How low can the lattice energy of rigid-ion MnMoS₄ be, over all crystal structures?

Ions are modelled as classical hard spheres with central point charges: Mn²⁺ of radius 0.85 Å, Mo⁶⁺ of radius 0.45 Å and S²⁻ of radius 1.85 Å. Two ions that don't overlap have the energy Z_i Z_j/r, with r in Å, so the unit is e²/(4πε₀ Å), about 14.4 eV. The radii only define a model, which needn't reproduce a real compound. Bound E₀, the infimum of the Ewald energy per formula unit over all periodic arrangements with the composition MnMoS₄, at any density and with any cell.

Bounds are rounded outwards (lower ones down, upper ones up), and the separate crystals' energies up. Gaps come from the printed bounds, as does the final percentage saved, which is rounded up.

Onsager spreads each charge over its ion's surface. By Newton's theorem no pair energy changes, and the total with the self-energies Z²/(2R) is a nonnegative field energy. So E₀ ≥ −(4/0.85 + 36/0.45 + 16/1.85)/2 ≈ −(4.7059 + 80 + 8.6486)/2 ≥ −46.7. Shells of like sign may overlap, since that only lowers their repulsion. So the cations' shells can grow by δ if the anions' shrink by δ. The best δ solves 4/(0.85 + δ)² + 36/(0.45 + δ)² = 16/(1.85 − δ)², and δ = 0.95 gives E₀ ≥ −(4/1.8 + 36/1.4 + 16/0.9)/2 ≈ −(2.2222 + 25.7143 + 17.7778)/2 ≥ −22.86.

The contact distances are Mn–Mn 1.7, Mn–Mo 1.3, Mn–S 2.7, Mo–Mo 0.9, Mo–S 2.3, S–S 3.7, and the radius ratios are 0.46 and 0.24. Each structure type (or its antitype) below has its free parameters tuned within a range and is shrunk until ions touch. Only the nearest shells are listed.
type | S around Mn | S around Mo | touching, to 0.5% | volume (Å³) | E, at most
zircon (c/a = 1) | 4 at 2.70, 4 at 3.75 | 4 at 2.30, 4 at 4.29 | Mn–S, Mo–S, S–S | 177 | −16.42
TlAlF₄ (c/a = 1.72) | 8 at 4.16, 8 at 5.21 | 6 at 2.61–2.62, 16 at 5.85–5.86 | S–S | 247 | −15.44
The first is I4₁/amd (origin choice 1) with a = 8.901 and c/a = 1.002, Mn at (0, 0, 0), Mo at (0, 0, 1/2), S at (0, 0.217, 0.36). Separate crystals, MnS (rock salt type, −2.588) + MoS₃ (ReO₃ type, −13.689), give −16.27.
The zircon type lies 6.44 above the better smearing bound. No shells overlap in it, so all of that is field energy.

More generally, replace each pair energy by a smooth h_ij(r) that is no larger beyond contact. If the matrix of Fourier transforms ĥ_ij(k) is positive semidefinite, the sum of h over all pairs and self-pairs is a sum of squares over k, so E₀ ≥ −[h_MnMn(0) + h_MoMo(0) + 4h_SS(0)]/2. A semidefinite program takes h_ij as a Gaussian-smoothed pair energy plus a polynomial in r² times a Gaussian, and interval arithmetic verifies it. Its dual is the relaxed optimum, a set of neighbour shells (uncertified, and counted only above 0.02 neighbours) that no crystal need have. Gaps are relative to the best lattice energy found.
method | S touching Mn | S touching Mo | h_MnMn(0), h_MoMo(0), h_SS(0) | lower bound | gap | seconds (per Gaussian width)
ionic radii | – | – | 4.706, 80.000, 2.162 | −46.7 | 184% | –
shifted radii | – | – | 2.222, 25.714, 4.444 | −22.86 | 39% | –
degree 3 | 2 | 6.66 | 1.639, 17.650, 4.421 | −18.49 | 13% | 1.5
degree 7 | 2.03 | 6.13 | 1.658, 17.809, 4.144 | −18.03 | 9.8% | 3.1
degree 15 | 2.02 | 6.08 | 1.657, 17.823, 4.124 | −17.99 | 9.6% | 4.6
degree 23 | 2.02 | 6.08 | 1.657, 17.826, 4.123 | −17.99 | 9.6% | 7.8
So −17.99 ≤ E₀ ≤ −16.42.

nearest shells | relaxed optimum | zircon type
Mn around Mn | 3.69 at 6.71, 1.7 at 8.81 | 4 at 4.98, 8 at 7.71
Mo around Mn | 2.04 at 5.03, 1.39 at 6.29 | 2 at 4.46, 4 at 4.98
S around Mn | 2.02 at 2.70, 8.51 at 5.49 | 4 at 2.70, 4 at 3.75
Mo around Mo | 5.95 at 4.67, 8.6 at 5.86 | 4 at 4.98, 8 at 7.71
S around Mo | 6.08 at 2.30, 29.7 at 5.10 | 4 at 2.30, 4 at 4.29
S around S | 11.9 at 3.70, 16 at 5.77 | 2 at 3.70, 5 at 3.86–3.88
Without the hard cores between like charges, the bound falls to −20.51, and the optimum has S–S pairs at 2.41.

So forming MnMoS₄ from the separate crystals above can save at most 11% of their lattice energy.